Temple and Lehmann bounds for a potential that changes its power in the s wave

In the continuum in three dimensions, H = −∇² + V(r) (ħ = 1, mass ½), with V(r) = 4(1 + r²)^(3/2). Bound the lowest level E with ℓ = 0, using N-term polynomials in r times r e^(−2.5r) or in r² times r e^(−1.5r²) as reduced radial functions. Errors are relative to the kinetic energy.

Bounds are rounded outwards (lower ones down, upper ones up), and Temple's parameter ρ is rounded down. Errors and the gap come from the printed numbers; errors marked "under" are worst cases, rounded up.

Temple's bound, E ≥ ⟨H⟩ − σ²/(ρ − ⟨H⟩) with σ² = ⟨H²⟩ − ⟨H⟩², follows from (H − E)(H − ρ) ≥ 0. It needs a ρ above ⟨H⟩ and no higher than the rest of this sector's spectrum. Interval arithmetic shows V ≥ 2.395 + 8.8804r². That harmonic potential, a constant plus b²r² with b = 2.98, adds b(4n + 3) to that constant for n nodes. It therefore has its second level at 2.395 + 2.98·7 ≈ 23.26, so take ρ = 23.2. For reference, node counting gives 12.02501057 < E < 12.02501058, with a kinetic energy near 4.27. The tables give the N-term Ritz upper bound, that state's variance and Temple bound, and Lehmann's lower bound. Brackets give errors from the middle of the node count's interval.

For u = r e^(−2.5r), Hu/u = 5/r − 6.25 + 4(1 + r²)^(3/2). ⟨1/r⟩ = 5/2 = 2.5 and ⟨(1 + r²)^(3/2)⟩ ≈ 1.893695, so ⟨H⟩ ≈ 13.82478. The square is 25/r² − 62.5/r + 39.0625 + 16(1 + r²)³ + 40(1 + r²)^(3/2)/r − 50(1 + r²)^(3/2), so ⟨H²⟩ ≈ 312.50 − 156.25 + 39.06 + 87.33 + 142.04 − 94.68 ≈ 330.00 and σ² ≈ 138.88. Temple subtracts 138.88/9.3752 ≈ 14.81.
With u normalized and ru added, the matrices of 1, H and H² are S ≈ [[1, 0.6], [0.6, 0.48]], H ≈ [[13.8248, 7.46149], [7.46149, 7.80295]] and G ≈ [[330.001, 77.0134], [77.0134, 199.221]]. From the unrounded entries, Ritz's equation is λ² − 45.7088λ + 435.002 ≈ 0. Lehmann's bound, the best Temple bound in the span, is the root below ρ of det(G − ρH − λ(H − ρS)), here λ² − 137.867λ + 866.314 ≈ 0.
N | Ritz | its σ² | its Temple bound | Lehmann
1 | 13.83 (42%) | 138.9 | −1.0 (305%) | −1.0 (305%)
2 | 13.51 (35%) | 83.7 | 4.87 (168%) | 6.59 (127%)
3 | 12.29 (6.2%) | 22.5 | 10.22 (42%) | 11.26 (18%)
4 | 12.17 (3.4%) | 25.3 | 9.87 (50%) | 11.53 (12%)
6 | 12.053 (0.66%) | 6.19 | 11.49 (13%) | 11.89 (3.2%)
8 | 12.0350 (0.23%) | 3.57 | 11.71 (7.4%) | 11.967 (1.4%)
At N = 8 (0.9 s), the Ritz state's innermost 1% of probability carries 60% of σ², and its outermost 1% carries 30%.

For u = r e^(−1.5r²), Hu/u = 9 − 9r² + 4(1 + r²)^(3/2). ⟨r²⟩ = 1/2 = 0.5 and ⟨(1 + r²)^(3/2)⟩ ≈ 1.8854831, so ⟨H⟩ ≈ 12.0419324. The square is 81 − 162r² + 81r⁴ + 16(1 + r²)³ + 72(1 + r²)^(3/2) − 72r²(1 + r²)^(3/2), so ⟨H²⟩ ≈ 81.00000 − 81.00000 + 33.75000 + 67.77778 + 135.75478 − 92.02098 ≈ 145.26158 and σ² ≈ 0.2534. Temple subtracts 0.2534/11.16 ≈ 0.02271.
Adding r²u gives S ≈ [[1, 0.5], [0.5, 0.416667]], H ≈ [[12.0419, 5.86228], [5.86228, 6.85006]] and G ≈ [[145.262, 66.9407], [66.9407, 126.672]]. From the unrounded entries, Ritz's equation is λ² − 36.031522λ + 288.72992 ≈ 0. Lehmann's is λ² − 36.797324λ + 297.82031 ≈ 0.
N | Ritz | its σ² | its Temple bound | Lehmann
1 | 12.042 (0.40%) | 0.2534 | 12.0192 (0.14%) | 12.0192 (0.14%)
2 | 12.0293 (0.10%) | 0.1073 | 12.0196 (0.13%) | 12.0197 (0.12%)
3 | 12.025025 (0.00034%) | 0.000628 | 12.024968 (0.0010%) | 12.024970 (0.00095%)
4 | 12.0250136 (0.000071%) | 0.000154 | 12.024999 (0.00027%) | 12.024999 (0.00027%)
6 | 12.0250105793 (under 3×10⁻⁷%) | 6.43×10⁻⁸ | 12.025010573 (under 2×10⁻⁷%) | 12.025010573 (under 2×10⁻⁷%)
At N = 6 (1.2 s), the Ritz state's innermost 1% of probability carries 6% of σ², and its outermost 1% carries 38%.

With ρ = 23.2, the tables give at best 12.025010573 ≤ E ≤ 12.0250105793, a gap of 1.5×10⁻⁷%.